Frustrating spins 1/2 on an 8-site fragment of the face-centred cubic lattice

All 8 sites have spin s = 1/2. H = Σ J Sᵢ·Sⱼ over 13 bonds:
J = 1 on 1–3, 2–3, 2–6, 3–4, 3–5, 3–7, 4–6, 5–6, 6–7, 6–8
J = x on 2–5, 3–6, 4–7
As x rises from 0, bound the first point x* at which the ground state's total spin changes.

Bounds are rounded outwards (lower ones down, upper ones up), and the intercepts and slopes of the states' lines are rounded up. Percentages come from the printed bounds.

Write H = A + xB. For x ≤ 0, Lieb–Mattis applies to the sublattices {1,2,4,5,7,8} and {3,6}, of spins 6×1/2 = 3 and 2×1/2 = 1, so S = 2. Let E be the lowest energy with S = 2, and F that of the other 4 sectors. Certified diagonalization (<0.1 s) gives, at x = 0:
S | multiplets | energy ≥ | slope ⟨B⟩ ≤
0 | 14 | −2.501 | 0.751
1 | 28 | −3.082 | 0.725
2 | 20 | −3.477 | 0.728
3 | 7 | −0.915 | 0.751
4 | 1 | 2.499 | 0.751

Split B into solvable pieces:
  S₂·S₅ ≥ −(1/2)×(1/2 + 1) = −0.75; likewise S₄·S₇
  S₃·S₆ ≥ −(1/2)×(1/2 + 1) = −0.75
So B ≥ −2×0.75 − 0.75 = −2.25. By Weyl, F ≥ −3.082 − 2.25x while E's state at x = 0 gives E ≤ −3.476 + 0.728x, so x* ≥ 0.394/2.978 ≥ 0.132.

E and F are concave, so they lie above their chords and below their states' lines ⟨A⟩ + x⟨B⟩. The spin holds while one of E's lines is under F's chords, and has changed once one of F's lines is under E's chords. A coarse scan first finds the spin changed at x = 1, so start there.
x = 1: E ≥ −2.759 with line −3.463 + 0.706x, and F ≥ −3.117 (S = 0) with line −1.366 − 1.749x.
  −3.476 + 0.728x minus F's chord is −0.394 at 0 and 0.369 at 1, so x* ≥ 1×0.394/0.763 ≥ 0.51.
  −1.366 − 1.749x minus E's chord is 2.111 at 0 and −0.356 at 1, so x* ≤ 1×2.111/2.467 ≤ 0.86.
x = 0.7: E ≥ −2.972 with line −3.471 + 0.715x, and F ≥ −2.679 (S = 1) with line −2.432 − 0.351x.
  [0, 0.7] is safe: at worst, at 0.7, −2.970 < −2.679.
  −3.471 + 0.715x minus F's chord is −0.2915 at 0.7 and 0.361 at 1, so x* ≥ 0.7 + 0.3×0.2915/0.6525 ≥ 0.834.
  −1.366 − 1.749x minus E's chord is 0.3817 at 0.7 and −0.356 at 1, so x* ≤ 0.7 + 0.3×0.3817/0.7377 ≤ 0.856.
x = 0.87: E ≥ −2.8503 with line −3.4676 + 0.7097x, and F ≥ −2.891 (S = 0) with line −1.401 − 1.7125x.
  −3.4676 + 0.7097x minus F's chord is −0.29181 at 0.7 and 0.040839 at 0.87, so x* ≥ 0.7 + 0.17×0.29181/0.332649 ≥ 0.8491.
  −1.401 − 1.7125x minus E's chord is 0.37225 at 0.7 and −0.040575 at 0.87, so x* ≤ 0.7 + 0.17×0.37225/0.412825 ≤ 0.8533.
x = 0.85: E ≥ −2.8645 with line −3.4681 + 0.7103x, and F ≥ −2.8568 (S = 0) with line −1.4059 − 1.7068x.
  [0.7, 0.85] is safe: at worst, at 0.85, −2.864 < −2.857.
  −3.4676 + 0.7097x minus F's chord is −0.007555 at 0.85 and 0.040839 at 0.87, so x* ≥ 0.85 + 0.02×0.007555/0.048394 ≥ 0.8531.

So 0.8531 ≤ x* ≤ 0.8533. The width is 0.023% of the lower end, and Weyl's bound reached 15% of that end. Classical spins start to cant near 1.00. Further diagonalization finds a ground state with S = 0 at x = 0.855, 1, 1.5, 2, 3, 5 and 10.